Sharing the kinetic energy among the terms of the potential 4√r + r⁶

In the continuum in three dimensions, H = −∇² + V(r) (ħ = 1, mass ½), with V(r) = 4√r + r⁶. Bound the lowest level E for ℓ = 1, ℓ = 3 and ℓ = 5 by splitting H into two one-term problems. Errors, in brackets, are relative to the kinetic energy.

Bounds are rounded outwards (lower ones down, upper ones up), and the scaled levels ε are rounded down. Errors come from the printed numbers.

Give each term a share x of T = −∇². The lowest level of a sum is at least the sum of the lowest levels, which by scaling are 4^(4/5) x^(1/5) ε for 4√r and x^(3/4) ε for r⁶. Each ε is the level for coefficients of unit size. It depends on λ, where the centrifugal term is (λ² − ¼)/r². Validated node counts bound ε from below. The best shares make ⟨T⟩ equal in the pieces' own ground states. Next, λ²/r² can have its own shares y, so that a piece's kinetic part is proportional to x(−d²/dr² − 1/(4r²)) + yλ²/r², and its own λ is λ√(y/x). The best y make the pieces agree on ⟨1/r²⟩ too. Moments are uncertified, as is a piece's slack, which is its energy in the true state minus its lowest level. Errors are measured from the middle of the true level's interval.

For ℓ = 1, λ = 1.5, and the true level has 12.3298 < E < 12.3299, ⟨T⟩ ≈ 6.61 and ⟨1/r²⟩ ≈ 1.61. With ε = 2.30049 and 8.46549, equal shares give 6.071 + 5.034, or E ≥ 11.10 (19%), and ⟨T⟩ ≈ 2.43 and 7.55. Shares 0.143 and 0.857 give 4.7265 + 7.5403, or E ≥ 12.266 (0.97%), with ⟨T⟩ ≈ 6.61 and 6.60, and ⟨1/r²⟩ ≈ 1.91 and 1.57. With both kinds of share:
term | x | y | own λ | ε | level | ⟨1/r²⟩ | share of slack
4√r | 0.084 | 0.194 | 2.2796 | 2.58509 | 4.7751 | 1.62 | 91%
r⁶ | 0.916 | 0.806 | 1.4071 | 8.04786 | 7.5353 | 1.62 | 9%
This sums to E ≥ 12.310 (0.30%), so y removes 69% of the error. The radial function r exp(−½(r/b)²) has ⟨H⟩ ≈ 2.5/b² + 4.83957√b + 39.375b⁶. At b = 0.606 that is 6.808 + 3.767 + 1.950, so E ≤ 12.53 (3.0%). The radial function r exp(−½(r/b)^2.6) has ⟨H⟩ ≈ 4.03501/b² + 4.34859√b + 8.32792b⁶. At b = 0.781 that is 6.6152 + 3.8430 + 1.8899, so E ≤ 12.349 (0.29%).

For ℓ = 3, λ = 3.5, and the true level has 23.21292 < E < 23.21293, ⟨T⟩ ≈ 14.5 and ⟨1/r²⟩ ≈ 0.859. With ε = 2.95445 and 18.9027, equal shares give 7.80 + 11.24, or E ≥ 19.0 (29%), and ⟨T⟩ ≈ 3.12 and 16.9. Shares 0.0736 and 0.9264 give 5.3150 + 17.8494, or E ≥ 23.164 (0.34%), with ⟨T⟩ ≈ 14.4 and 14.5, and ⟨1/r²⟩ ≈ 0.960 and 0.852. With both kinds of share:
term | x | y | own λ | ε | level | ⟨1/r²⟩
4√r | 0.033 | 0.0895 | 5.7640 | 3.49947 | 5.36232 | 0.860
r⁶ | 0.967 | 0.9105 | 3.3962 | 18.2983 | 17.84352 | 0.860
This sums to E ≥ 23.2058 (0.049%), so y removes 85% of the error. The radial function r³ exp(−½(r/b)^2.7) has ⟨H⟩ ≈ 8.68689/b² + 4.884√b + 20.6113b⁶. At b = 0.775 that is 14.4631 + 4.2996 + 4.4660, so E ≤ 23.229 (0.11%).

For ℓ = 5, λ = 5.5, and the true level has 36.29506 < E < 36.29507, ⟨T⟩ ≈ 24.1 and ⟨1/r²⟩ ≈ 0.640. With ε = 3.44244 and 31.7192, equal shares give 9.08 + 18.86, or E ≥ 27.9 (35%), and ⟨T⟩ ≈ 3.63 and 28.3. Shares 0.047 and 0.953 give 5.6615 + 30.5944, or E ≥ 36.255 (0.17%), with ⟨T⟩ ≈ 24.1 and 24.1, and ⟨1/r²⟩ ≈ 0.696 and 0.638. With both kinds of share:
term | x | y | own λ | ε | level | ⟨1/r²⟩
4√r | 0.019 | 0.0543 | 9.2979 | 4.15794 | 5.70528 | 0.640
r⁶ | 0.981 | 0.9457 | 5.4001 | 31.0294 | 30.58617 | 0.640
This sums to E ≥ 36.2914 (0.015%), so y removes 91% of the error. The radial function r⁵ exp(−½(r/b)^2.7) has ⟨H⟩ ≈ 13.6206/b² + 5.26645√b + 42.3398b⁶. At b = 0.752 that is 24.0858 + 4.5670 + 7.6570, so E ≤ 36.310 (0.062%).